Free energy of a four-colour vertex model on the square lattice

Each edge of the infinite square lattice has one of the colours a, b, c, d. Counting the distinct colours on its four edges, a vertex has Boltzmann weight 2 with one colour; 1 with four colours; and is otherwise forbidden. Bound κ = lim Z^(1/N), where Z sums these weights on a rectangle of N vertices, with the outgoing edges free. The free energy per vertex is −kT ln κ.

Bounds are rounded outwards (lower ones down, upper ones up), and the gaps between them come from the printed numbers.

Let λₙ and μₙ be the growth factors of Z per row on an open strip and on a cylinder, with rows of n vertices. Building Z column by column instead uses a matrix S that is symmetric, because the weights are mirror symmetric. Rayleigh's principle for S, with half of a strip as trial vector, gives κ^(n−m) ≥ λₙ/λₘ for even m < n, and tr Sⁿ gives κⁿ ≤ μₙ for even n (Calkin–Wilf).

Each growth factor is the top eigenvalue of a transfer matrix T, in which a row stands for the n edges that lead to the next. Rows equivalent under spatial symmetry or any permutation of the states form one class. Entry (i, j) sums the weights of all rows of class j that can follow one of class i. Rows that are forbidden, or that nothing can follow, are left out.

With no vertices a row is one free edge, so λ₀ = 4.
Strip of 1, on a alone: λ₁ = 8.
Strip of 2, on aa, ab: T = [10 6; 2 14], so λ₂ = 16.
Cylinder of 2, joined both ways round, on aa, ab: T = [10 0; 0 2], so μ₂ = 10.
Strip of 3, on aaa, aab, aba, abc: T = [14 12 0 6; 2 20 4 6; 0 8 6 18; 1 6 9 16], so λ₃ = 32.
Cylinder of 3, on aaa, aab, abc: T = [8 0 6; 0 4 2; 1 3 6], so μ₃ = 10.
Strip of 4, on aaaa, aaab, aaba, aabb, aabc, abab, abac, abba, abbc, abca, abcd: T = [22 12 0 6 12 0 0 6 0 6 0; 2 28 4 2 8 0 4 2 8 2 4; 0 4 6 8 22 4 6 0 4 4 6; 2 4 16 22 12 0 0 2 0 6 0; 1 4 11 3 25 2 11 1 2 1 3; 0 0 8 0 8 2 12 0 8 10 16; 0 2 3 0 11 3 21 4 2 11 7; 2 4 0 2 4 0 16 22 12 2 0; 0 8 4 0 4 4 4 6 26 4 4; 1 2 4 3 2 5 22 1 4 8 12; 0 4 6 0 6 8 14 0 4 12 10], so λ₄ = 64.
Cylinder of 4, on aaaa, aaab, aabb, aabc, abab, abac, abcd: T = [22 0 12 0 0 0 0; 0 2 0 4 0 4 0; 2 0 24 0 0 0 0; 0 2 0 8 0 4 0; 0 0 0 0 2 0 16; 0 4 0 8 0 6 0; 0 0 0 0 8 0 10], so μ₄ = 28.

Each eigenvalue lies between a Rayleigh quotient and the largest ratio (Tv)ᵢ/vᵢ of a positive vector (Collatz–Wielandt), and what follows uses those enclosures unrounded, or the exact values. The table takes the best m, and gives the least gap so far in ln κ over the estimated entropy, Δ ≈ 0.46 per vertex. The time at n = 5 includes finding μ₅.
n | m | κ ≥ | κ ≤ | gap/Δ | time
1 | 0 | 2.0000 | – | – | <0.01 s
2 | 0 | 2.0000 | 3.1623 | 99.6% | <0.01 s
3 | 2 | 2.0000 | – | 99.6% | <0.01 s
4 | 2 | 2.0000 | 2.3004 | 30% | <0.01 s
5 | 4 | 1.9999 | – | 30% | 0.01 s
6 | 4 | 1.9999 | 2.0954 | 10% | 0.07 s
7 | 6 | 1.9999 | – | 10% | 0.06 s
8 | 6 | 1.9999 | 2.0247 | 2.7% | 1 s
9 | 8 | 1.9999 | – | 2.7% | 1 s

Altogether 2.0000 ≤ κ ≤ 2.0247, so 0.693 ≤ ln κ ≤ 0.706.